Closing an energy window from both sides: 10 electrons in 7 orbitals of the anion O=C=[C-]Cl with its C2–C3 bond stretched to 1.70 Å

The anion C₂ClO⁻ (SMILES O=C=[C-]Cl, with its heavy atoms numbered from the left), with its C2–C3 bond stretched from 1.24 to 1.70 Å. It lies in the xy plane. Bond lengths in Å: O–C2 1.22. We keep 10 electrons in 7 localized RHF/6-31G orbitals, and freeze the other 28. Filled in the mean field: 1 = sp(O), 2 = σ(C2–C3), 3 = π(O–C2), 4 = s(C3), 5 = πz(C2–C3). Empty: 6 = π*(O–C2), 7 = σ*(C2–C3).

H = Σ h_pq E_pq + ½ Σ (pq|rs)(E_pq E_rs − δ_qr E_ps), where E_pq = a_p†a_q + b_p†b_q, and a and b annihilate up and down electrons. Our bounds are for this finite model, defined by these rounded integrals, with h_pq = h_qp, (pq|rs) = (qp|rs) = (rs|pq) and all others zero. Repulsion integrals under 15 were replaced by their mean field. All energies are in millihartree.
h11 = −4020, h22 = −3737, h33 = −3763, h44 = −3287, h55 = −3059, h66 = −3381, h77 = −3071, h12 = 19, h13 = 9, h14 = −8, h17 = −53, h23 = −42, h24 = −262, h26 = 52, h27 = −93, h34 = −65, h36 = −82, h37 = −86, h46 = 90, h47 = 232, h67 = 45
(11|11) = 874, (11|22) = 253, (11|33) = 637, (11|44) = 182, (11|55) = 204, (11|66) = 413, (11|77) = 204, (22|22) = 614, (22|33) = 324, (22|44) = 373, (22|55) = 406, (22|66) = 477, (22|77) = 492, (33|33) = 634, (33|44) = 220, (33|55) = 245, (33|66) = 469, (33|77) = 251, (44|44) = 585, (44|55) = 450, (44|66) = 330, (44|77) = 504, (55|55) = 440, (55|66) = 343, (55|77) = 459, (66|66) = 544, (66|77) = 378, (77|77) = 597
(13|13) = 85, (16|16) = 34, (24|24) = 25, (25|25) = 38, (26|26) = 53, (27|27) = 110, (36|36) = 119, (45|45) = 67, (46|46) = 50, (47|47) = 63, (57|57) = 23, (67|67) = 23
(11|17) = 41, (11|27) = 41, (11|34) = −28, (11|36) = 182, (11|37) = 30, (11|46) = −53, (11|47) = −18, (22|24) = 29, (22|27) = 86, (22|34) = 30, (22|36) = −90, (22|46) = −34, (22|47) = −60, (22|67) = −21, (33|17) = 21, (33|27) = 60, (33|36) = 120, (33|37) = 27, (33|46) = −62, (33|47) = −23, (44|17) = −15, (44|23) = 22, (44|24) = 15, (44|26) = −26, (44|27) = −79, (44|36) = −49, (44|46) = 90, (44|47) = 16, (44|67) = −15, (55|24) = 24, (55|27) = −32, (55|36) = −50, (55|46) = 37, (55|47) = −23, (55|67) = −21, (66|24) = 19, (66|26) = −29, (66|27) = 85, (66|34) = 19, (66|36) = −37, (66|46) = −55, (66|47) = −30, (66|67) = −24, (77|17) = −17, (77|23) = 16, (77|24) = 33, (77|27) = −57, (77|36) = −62, (77|37) = −16, (77|46) = 46, (77|47) = −39, (77|67) = −27
(13|16) = 51, (23|26) = −24, (24|26) = −18, (24|47) = −28, (24|67) = −20, (25|45) = 18, (26|67) = 26, (27|36) = −23, (27|46) = −53, (34|36) = −25, (46|47) = 15, (47|67) = 15

We want a narrow window on the energy E of the lowest singlet. Is the lower bound or the trial state more at fault? The variational 2-RDM (two-electron reduced density matrix) lower bound, or bootstrap, is a semidefinite program. Its unknowns are the one- and two-body moments (expectation values), and it minimizes ⟨H⟩ under conditions that the true state meets. The moments that it finds, the minimizer, need not be those of any state. They can be taken real, and averaged over spin rotations and the changes of orbitals' signs that leave H unchanged. We start with the sum rules ⟨N⟩ = 10, ⟨E_pq N⟩ = 10⟨E_pq⟩ and ⟨S²⟩ = 0, and with ⟨O†O⟩ ≥ 0 for every O that removes two electrons (the P condition), adds two (Q) or moves one (G). At each step we try further conditions, going on to larger ones, up to a limit, if none gains much. We shortlist them by their results, and from that list keep the cheapest that gains at least two thirds as much as the best. We then try some larger trial states, and take the smallest that would gain more than that condition did. As if full CI were out of reach, we allow at most 166 coefficients.

For orbital 1, say, n1 = E11, m1 = 2 − n1, S1 is its spin, and z1 and s1 project on zero and single occupation. A configuration lists the number of electrons in each orbital. The upper bound comes from a cheap configuration-interaction (CI) trial state, here CI in the configurations 2222200, 2202220, 2121211, 2022202, 2220202, 2022220, 2220220 and 2112211, at −19875.778. Its main configurations, with their weights rounded down, are 2222200 97.2%, 2202220 1.0%, 2121211 0.75%, 2022202 0.39%, 2220202 0.30%, 2022220 0.19%. We start from the minimizer's likeliest configuration, and add others, now and later, in order of their gains in perturbation theory. Numbers are computed in floating point unless they are called proved. Proved bounds are rounded outwards. Unproved energies and gains can be off by 1 in their last digit, as we round them so that they add up. Working uses the printed numbers, an expectation value given without working uses the unrounded moments, and a 0 may be a small number rounded.

Step 1. P, Q and G give −19887.583, which leaves a gap of 11.805. We show a few of the moments, rounded, in units of 10⁻⁴. We mostly pick ones that differ a lot from the trial state's, or that a test below depends on.
moment | meaning | trial state | minimizer
m4 | holes in s(C3) | 151 | 395
n6 | electrons in π*(O–C2) | 336 | 643
z2 | σ(C2–C3) empty | 59 | 117
m2m4 | holes in σ(C2–C3) times holes in s(C3) | 75 | 255
S2·S6 | spin correlation of σ(C2–C3) and π*(O–C2) | 8 | 40
E42² | a pair from σ(C2–C3) to s(C3) | 93 | 186
E72E64 | electrons from σ(C2–C3) to σ*(C2–C3) and from s(C3) to π*(O–C2) | 1696 | 2312
Against the trial state, the minimizer changes the terms of H that move no electrons by +29.57. Among the others, it saves most on moving two electrons from σ(C2–C3) and s(C3) to π*(O–C2) and σ*(C2–C3) (−6.54), then an electron from σ(C2–C3) to s(C3) (−6.26), then an electron from σ(C2–C3) to σ*(C2–C3) (−5.29).
With K = n6 + n7 electrons excited, ⟨K(K − 1)⟩/⟨K⟩ would be 1 for double excitations alone. It is 1.00 in the trial state and 1.32 in the minimizer, whose excitations come in larger bunches.

Erdahl's T1 condition is ⟨O†O + OO†⟩ ≥ 0 for any sum O of products of three annihilators. The three-body terms cancel. T2 is like T1, but for products of a creator followed by two annihilators. The negative eigenvalues of the whole T1 matrix, over spin orbitals, add up to −369 in those units, with most weight on products of the orbitals 277 (18%), 466 (11%), 266 (10%) and 227 (10%). Those of T2 add up to −3459, led by 6†27 (5%), 4†27 (5%), 2†46 (4%) and 7†36 (3%).

To find the numbered tests, we scan thousands of simple inequalities at the minimizer, and pick a few that it breaks, favouring short ones with a large estimated gain.

(1) An orbital that is empty or doubly occupied acts as a spin ½ (Anderson's pseudospin), which adding a pair flips. W = ¼[(n2 − 1)(n4 − 1) + (E24² + E42²)] is a product of the pseudospins of σ(C2–C3) and s(C3). It is ¼ or −¾ if neither is singly occupied, and otherwise 0. So W ≤ ¼(1 − s4).
⟨¼(1 − s4) − W⟩ = ⟨¼ m2 + ½ z4 − ¼ m2m4 − ½ E42²⟩ = ¼(395) + ½(97) − ¼(255) − ½(186) = −9.5, which is impossible. The trial state gives 3.1. Mixing in 9.5/12.6 ≈ 75% of the trial state would repair it, so alone it can close at most that much of the gap.

(2) W = 3 S2·S7 − 5 S2·S6 vanishes unless σ(C2–C3) has an unpaired electron. If only orbital 7 has one too, W ≥ −9/4, and if only 6 has, W ≥ −5/4. If both have, W is −½ in the quartet and −3 or 4 in the doublets. So W ≥ −3 s2.
⟨3 s2 + 3 S2·S7 − 5 S2·S6⟩ = 3(161) + 3(−106) − 5(40) = −35, which is impossible. The trial state gives 24.5. So alone it can close at most 35/59.5 ≈ 59% of the gap.

Braces limit O to some orbitals. Three sets in braces give the orbitals for each of O's three factors. Doublet or quartet limits O to that spin. We can ask that a few orbitals have a positive reduced density matrix, with only the electron numbers and spins that the other orbitals can complete. Its higher moments are new unknowns, shared with any other condition on those orbitals.
A condition's cost is its number of Lagrange multipliers: one for an equation or inequality, and r(r + 1)/2 for each spin block with r rows, which makes 3724 for P, Q and G. Its least eigenvalue is that of its matrix at the current minimizer, in the moments' units, with a row for each distinct product of operators. Its gain is the rise in the bound when we add it and solve again. A density matrix has a row for each allowed state. Higher moments are chosen to make the least eigenvalue as large as possible, even where kept conditions share them.
To search for good orbitals for a type of condition, we estimate the gains of many choices, solve with up to three of the most promising, and list the best. Other candidates may just take the orbitals of a numbered test. In all we solve with 12 conditions, and list 7.
condition | cost | least eigenvalue | gain
(2) alone | 1 | – | 0.016
(1) alone | 1 | – | 0.063
density matrix of {2,6,7} | 91 | −4.3 | 1.096
quartet T1 on {1,2,3,4,5,6} | 210 | 15 | 0.000
T2 on {2,4,6} | 423 | −34 | 0.476
doublet T2 on {2,4}†{2,4,6}{2,4,6,7} | 465 | −33 | 0.530
T1 on {3,6}{2,4,6}{2,3,4,7} | 480 | −26 | 0.442
We keep the density matrix of {2,6,7}, and the gap falls to 10.709.

We can also lower the upper bound. The trial state has 10 coefficients, one for each spin-adapted configuration, and we try some with more.
trial state | coefficients | fall in energy
the same CI with 2220211 and 2121202 added | 12 | 2.255
the same CI with 2220211, 2121202, 2212210 and 2121220 added | 14 | 3.431
multireference CISD (up to two electrons moved from 2222200 or 2202220) | 100 | 7.601
multireference CISD (up to two electrons moved from 2222200, 2202220 or 2121211) | 163 | 8.371
We move to the same CI with 2220211 and 2121202 added, at −19878.033, and the gap falls to 8.454.

Step 2. The unit is now 10⁻⁵.
moment | meaning | trial state | minimizer
m4 | holes in s(C3) | 2179 | 3912
n6 | electrons in π*(O–C2) | 3617 | 6345
z5 | πz(C2–C3) empty | 0 | 124
S5·S6 | spin correlation of πz(C2–C3) and π*(O–C2) | 0 | −28
E72 | an electron from σ(C2–C3) to σ*(C2–C3) | 0 | −5789

The negative eigenvalues of T1 add up to −2263, led by 466 (16%), 366 (10%), 477 (10%) and 267 (9%). Those of T2 add up to −18768, led by 2†46 (5%), 4†27 (4%), 6†27 (4%) and 4†46 (4%).

(3) The spin of πz(C2–C3) can't pair fully with π*(O–C2) and σ*(C2–C3) at once. They have spin j ≤ 1, and its product with a spin ½ is at least −(j + 1)/2. So S5·(S6 + S7) ≥ −s5.
⟨s5 + S5·S6 + S5·S7⟩ = 8 + (−28) + (−14) = −34, which is impossible. The trial state gives 0.

(4) The spin of s(C3) can couple to πz(C2–C3) only while that holds one electron, and S4·S5 is −¾ in a singlet and ¼ in a triplet. So S4·S5 ≤ ¼ s5.
⟨¼ s5 − S4·S5⟩ = ¼(8) − 20 = −18, which is impossible. The trial state gives 0.

condition | cost | least eigenvalue | gain
(3) alone | 1 | – | 0.019
(4) for every choice of orbitals | 42 | – | 0.016
quartet T2 on {2,4,7}†{2,6,7}{4,6,7} | 171 | −157 | 0.424
density matrices of {2,4,6}, {2,4,7}, {4,6,7} and {5,6,7} | 364 | −23 | 0.839
doublet T2 on {2,4}†{2,4,6}{2,4,6,7} | 465 | −126 | 0.101
quartet T1 | 630 | 11 | 0.000
T1 on {2,3,6}{2,4,6,7}{3,4,6,7} | 796 | −264 | 0.552
We keep the density matrices of {2,4,6}, {2,4,7}, {4,6,7} and {5,6,7}, and the gap falls to 7.615.

trial state | coefficients | fall in energy
the same CI with 2221210 and 2121220 added | 14 | 1.465
the same CI with 2221210, 2121220, 2022211 and 2122201 added | 16 | 3.023
multireference CISD (up to two electrons moved from 2222200 or 2202220) | 100 | 5.346
multireference CISD (up to two electrons moved from 2222200, 2202220 or 2121211) | 163 | 6.116
We move to the same CI with 2221210 and 2121220 added, at −19879.498, and the gap falls to 6.150.

Step 3. The unit is now 10⁻⁴.
moment | meaning | trial state | minimizer
m2 | holes in σ(C2–C3) | 258 | 383
n6 | electrons in π*(O–C2) | 430 | 610
n7 | electrons in σ*(C2–C3) | 308 | 461
E72 | an electron from σ(C2–C3) to σ*(C2–C3) | −56 | −575
E72E64 | electrons from σ(C2–C3) to σ*(C2–C3) and from s(C3) to π*(O–C2) | 1930 | 2221
Against the trial state, the minimizer changes the terms of H that move no electrons by +18.73. Among the others, it saves most on moving an electron from σ(C2–C3) to σ*(C2–C3) (−3.75), then two electrons from σ(C2–C3) and s(C3) to π*(O–C2) and σ*(C2–C3) (−3.08), then an electron from σ(C2–C3) to s(C3) (−2.65).

The negative eigenvalues of T1 add up to −154, led by 366 (15%), 267 (10%), 477 (10%) and 466 (10%). Those of T2 add up to −1034, led by 2†46 (4%), 6†27 (4%), 4†27 (4%) and 6†67 (3%).

T2′ extends T2 by letting each of its two squares add its own single annihilators, on any of the same orbitals, to O.
We solve with 15 conditions, and list 9.
condition | cost | least eigenvalue | gain
density matrices of {1,2,7}, {1,4,7}, {2,5,6} and {4,5,6} | 364 | −0.10 | 0.017
T2 on {1,2,7} | 423 | −0.24 | 0.002
T1 on {2,4,6}{2,3,4,6}{3,4,6,7} | 685 | −18 | 0.362
T1 on {2,3,6}{2,4,6,7}{3,4,6,7} | 796 | −18 | 0.375
doublet T2 on {2,3,4,6}†{2,4}{2,4,6,7} | 1176 | −5.1 | 0.060
T1 on {1,2,4,6}{2,3,4,6}{1,3,4,6,7} | 2226 | −19 | 0.427
T1 on {2,3,4,5,6,7} | 2695 | −20 | 0.604
T2′ on {2,3,4,6,7}†{6,7}{2,4,6,7} | 2810 | −15 | 0.630
doublet T2 on {2,3,4,6,7}†{6,7}{2,3,4,6} | 2850 | −13 | 0.156
We keep T1 on {1,2,4,6}{2,3,4,6}{1,3,4,6,7}, and the gap falls to 5.723.

trial state | coefficients | fall in energy
the same CI with 2122201 and 2022211 added | 16 | 1.558
the same CI with 2122201, 2022211, 2222002, 2212210, 0222220, 2020222, 2120221 and 2021212 added | 22 | 3.425
CISDT (up to three electrons moved from 2222200) | 146 | 4.097
multireference CISD (up to two electrons moved from 2222200, 2121211 or 2202220) | 163 | 4.651
We move to the same CI with 2122201 and 2022211 added, at −19881.056, and the gap falls to 4.165.

Step 4.
moment | meaning | trial state | minimizer
m3 | holes in π(O–C2) | 197 | 273
n6 | electrons in π*(O–C2) | 466 | 608
n7 | electrons in σ*(C2–C3) | 366 | 449
E72 | an electron from σ(C2–C3) to σ*(C2–C3) | −516 | −581
E63² | a pair from π(O–C2) to π*(O–C2) | −1916 | −2137

The negative eigenvalues of T1 add up to −48, led by 477 (18%), 277 (13%), 577 (12%) and 266 (10%). Those of T2 add up to −638, led by 2†47 (3%), 2†27 (3%), 4†26 (3%) and 4†27 (3%).

We solve with 15 conditions, and list 9.
condition | cost | least eigenvalue | gain
T2 on {2,5,6} | 423 | −2.2 | 0.006
quartet T1 | 630 | 2.1 | 0.000
T1 on {2,3,4,5,6,7} | 2695 | −6.8 | 0.194
T2′ on {2,3,4,6,7}†{6,7}{2,4,6,7} | 2810 | −6.5 | 0.335
T2′ on {2,4,6,7} | 2928 | −4.7 | 0.141
doublet T2 on {2,3,4,6,7}†{2,3,4}{2,6,7} | 3655 | −5.4 | 0.090
quartet T2 on {1,2,3,4,5,6}†{2,4,6,7}{1,3,4,5,6,7} | 5886 | −7.0 | 0.393
all of T1 | 6958 | −7.1 | 0.279
T2 on {2,3,4,6,7} | 9150 | −12 | 0.540
We keep quartet T2 on {1,2,3,4,5,6}†{2,4,6,7}{1,3,4,5,6,7}, and the gap falls to 3.772.

trial state | coefficients | fall in energy
the same CI with 2212210 and 2222002 added | 18 | 0.913
CI with at most two singly occupied orbitals | 126 | −10.259
multireference CISD (up to two electrons moved from 2222200 or 2121211) | 146 | 2.781
CISDT (up to three electrons moved from 2222200) | 146 | 2.539
We move to the same CI with 2212210 and 2222002 added, at −19881.969, and the gap falls to 2.859.

Step 5.
moment | meaning | trial state | minimizer
m4 | holes in s(C3) | 302 | 363
n6 | electrons in π*(O–C2) | 490 | 589
n7 | electrons in σ*(C2–C3) | 373 | 436
E72 | an electron from σ(C2–C3) to σ*(C2–C3) | −537 | −574
E72E64 | electrons from σ(C2–C3) to σ*(C2–C3) and from s(C3) to π*(O–C2) | 2039 | 2166
Against the trial state, the minimizer changes the terms of H that move no electrons by +9.15. Among the others, it saves most on moving an electron from σ(C2–C3) to σ*(C2–C3) (−1.68), then two electrons from σ(C2–C3) and s(C3) to π*(O–C2) and σ*(C2–C3) (−1.34), then a pair from π(O–C2) to π*(O–C2) (−1.23).

The negative eigenvalues of T1 add up to −21, led by 277 (22%), 477 (16%), 577 (14%) and 466 (13%). Those of T2 add up to −169, led by 2†27 (5%), 4†27 (4%), 3†27 (4%) and 2†57 (3%).

condition | cost | least eigenvalue | gain
quartet T1 | 630 | 1.8 | 0.000
all of T1 | 6958 | −4.6 | 0.127
doublet T2 on {2,3,4,6,7}†{2,3,4,7}{2,3,4,6,7} | 7260 | −4.6 | 0.162
T2 on {2,3,4,6,7} | 9150 | −5.5 | 0.196
quartet T2 | 10878 | −3.1 | 0.129
doublet T2 on {2,3,4,5,6,7}†{2,4,5,6,7}{2,3,4,5,6,7} | 22155 | −5.7 | 0.399
T2 on {1,2,3,4,6,7} | 27531 | −5.9 | 0.324
T2′ on {1,2,3,4,6,7} | 30201 | −9.5 | 0.578
We keep doublet T2 on {2,3,4,5,6,7}†{2,4,5,6,7}{2,3,4,5,6,7}, and the gap falls to 2.460.

trial state | coefficients | fall in energy
the same CI with 0222220 and 2020222 added | 20 | 0.614
CI with no singly occupied orbital (DOCI) | 21 | −14.555
CISD (up to two electrons moved from 2222200) | 66 | 0.964
multireference CISD (up to two electrons moved from 2222200 or 2121211) | 146 | 1.868
We move to the same CI with 0222220 and 2020222 added, at −19882.583, and the gap falls to 1.846.

Step 6.
moment | meaning | trial state | minimizer
m3 | holes in π(O–C2) | 226 | 265
m4 | holes in s(C3) | 311 | 356
n6 | electrons in π*(O–C2) | 499 | 577
E72 | an electron from σ(C2–C3) to σ*(C2–C3) | −542 | −572
E63² | a pair from π(O–C2) to π*(O–C2) | −2008 | −2119

The negative eigenvalues of T1 add up to −6, led by 366 (29%), 466 (14%), 267 (9%) and 577 (9%). Those of T2 add up to −64, led by 2†17 (8%), 1†36 (5%), 4†36 (3%) and 4†17 (3%).

condition | cost | least eigenvalue | gain
quartet T1 | 630 | 1.7 | 0.000
all of T1 | 6958 | −1.3 | 0.033
quartet T2 | 10878 | −1.3 | 0.035
T2 on {1,2,3,4,6,7} | 27531 | −2.1 | 0.135
T2′ on {1,2,3,4,6,7} | 30201 | −4.6 | 0.204
We keep T2′ on {1,2,3,4,6,7}, and the gap falls to 1.642.

trial state | coefficients | fall in energy
the same CI with 2120221 and 2202211 added | 22 | 0.381
the same CI with 2120221, 2202211, 2002222 and 2021212 added | 24 | 0.689
the same CI with 2120221, 2202211, 2002222, 2021212, 2211220, 2200222, 2122210 and 2111221 added | 29 | 1.053
multireference CISD (up to two electrons moved from 2222200 or 2121211) | 146 | 1.254
We move to the same CI with 2120221 and 2202211 added, at −19882.964, and the gap falls to 1.261.

We stop here, at our limit of six steps.

These six additions cost 60923. Leaving out each addition in turn would lose 0.000, 0.002, 0.000, 0.000, 0.025 and 0.204. So quartet T2 on {1,2,3,4,5,6}†{2,4,6,7}{1,3,4,5,6,7}, for one, could now be dropped. For comparison, with the last trial state, P, Q and G would leave 2.786 with all of T1 at a cost of 6958, or 1.222 with all of T2′ at a cost of 74781.

For the conditions that we kept, the Lagrange multipliers write H as a constant plus terms with nonnegative expectation values (a sum-of-squares certificate, too long to print). Rounding them and the trial state, checking in exact arithmetic and rounding the result outwards proves −19884.225 ≤ E ≤ −19882.963.
Evaluating the certificate in the trial state shows where the remaining gap is, rounded so as to add up: 0.116 in Q, 0.015 in the density matrices of {2,4,6}, {2,4,7}, {4,6,7} and {5,6,7}, 0.125 in doublet T2 on {2,3,4,5,6,7}†{2,4,5,6,7}{2,3,4,5,6,7} and 1.005 in T2′ on {1,2,3,4,6,7}. The other conditions have under 0.001 each. Full CI, which is affordable here, gives −19884.158, so 1.194 of the gap is the trial state's own error.